Bosons at fillings 1, 3 and 10 of the lowest Landau level, with softened Coulomb repulsion and a contact force

Spinless bosons on the infinite plane are confined to the lowest Landau level, with ν particles per flux quantum. Lengths are in magnetic lengths. The Coulomb law is softened over a length 0.4. The pair potential is v(r) = 2 × 1/√(r² + 0.16), with transform v̂(k) = 2 × 2π exp(−0.4k)/k. A contact force adds the pseudopotential V₀ = 1. We bound ε, the least interaction energy per particle less the uniform mean field, in this projected model.

Bounds are rounded outwards: lower ones and their terms down, and upper ones (the trial states' energies) up. Gaps and percentages come from the printed numbers.

The guiding centres Rⱼ have a structure factor s = ⟨|Σⱼ exp(ik·Rⱼ)|²⟩/N ≥ 0, averaged over angles and without the mean density's peak. Write x = k² and [f] = ∫s f exp(−x/2) dx. A particle has on average aₘ = 2ν − 2(−1)ᵐ + [Lₘ] ≥ 0 partners of relative angular momentum m, with Laguerre's Lₘ(x). The statistics make aₘ = 0 for odd m. With U = 1 + v̂/(4π), ε = ε₀ + [U]/2, where ε₀ = −½∫U exp(−x/2) dx = −1.936, rounded down. Since s ≥ 0, any W ≤ U has [W] ≤ [U]. A certificate is a W whose moment the constraints bound from below. Interval arithmetic proves each inequality for all x > 0.

ν = 1.
W = −0.2L₁ + 0.03L₃ = −0.17 + 0.11x + 0.09x²/2 − 0.03x³/6 ≤ U

x | 0.5 | 1 | 2 | 4 | 7.4 | 10 | 15
U | 2.066 | 1.670 | 1.402 | 1.225 | 1.124 | 1.089 | 1.055
W | −0.104 | −0.020 | 0.190 | 0.670 | 1.082 | 0.430 | −5.270

So [W] = 0.34 + 0.34ν, and ε ≥ −1.936 + 0.340 = −1.596.

ν = 3. Use the same certificate.

So [W] = 0.34 + 0.34ν, and ε ≥ −1.936 + 0.680 = −1.256.

ν = 10. Use the same certificate.

So [W] = 0.34 + 0.34ν, and ε ≥ −1.936 + 1.870 = −0.066.

From above, a condensate with one vortex in each cell of area 2π has ε = νΣU(G²) exp(−G²/2), over nonzero reciprocal vectors. The triangular lattice's first shells, of six each, have G² = 4π/√3 times 1, 3 and 4, where U = 1.126, 1.033 and 1.022. The table sums all shells, unrounded.

State | ν = 1 | ν = 3 | ν = 10
triangular vortex lattice | 0.18 | 0.54 | 1.80
square vortex lattice | 0.21 | 0.62 | 2.07

Optimized lower bounds follow, first from the pair constraints up to a given m, and last with one group of them left out.

Constraints | ν = 1 | ν = 3 | ν = 10 | Time
s ≥ 0 alone | −1.94 | −1.94 | −1.94 | –
m ≤ 1 | −1.94 | −1.94 | −1.94 | 0.02 s
m ≤ 3 | −1.59 | −1.23 | 0.005 | 0.03 s
m ≤ 5 | −1.54 | −1.19 | 0.06 | 0.04 s
m ≤ 7 | −1.54 | −1.19 | 0.06 | 0.06 s
m ≤ 11 | −1.53 | −1.18 | 0.08 | 0.06 s
m ≤ 15 | −1.53 | −1.18 | 0.08 | 0.09 s
m ≤ 19 | −1.53 | −1.18 | 0.08 | 0.1 s
m ≤ 19 without the statistics' zeros | −1.94 | −1.94 | −1.94 | –
m ≤ 19 without aₘ ≥ 0 | −1.58 | −1.22 | 0.04 | –

With gaps relative to |ε₀|:
At ν = 1, −1.53 ≤ ε ≤ 0.18 (88%).
At ν = 3, −1.18 ≤ ε ≤ 0.54 (89%).
At ν = 10, 0.08 ≤ ε ≤ 1.80 (89%).

The first amplitudes at the relaxations' optima are uncertified, and 0 means under 0.0005.

m | 0 | 2 | 4 | 6
pseudopotential Vₘ | 2.43 | 0.656 | 0.482 | 0.398
ν = 1: aₘ with pair constraints | 0.72 | 7.38 | 0 | 4.36
in the best trial state | 2.32 | 6.13 | 0 | 8.57
ν = 3: aₘ with pair constraints | 5.35 | 19.71 | 0 | 20.59
in the best trial state | 6.96 | 18.39 | 0 | 25.71
ν = 10: aₘ with pair constraints | 21.58 | 62.65 | 0 | 80.25
in the best trial state | 23.19 | 61.31 | 0 | 85.71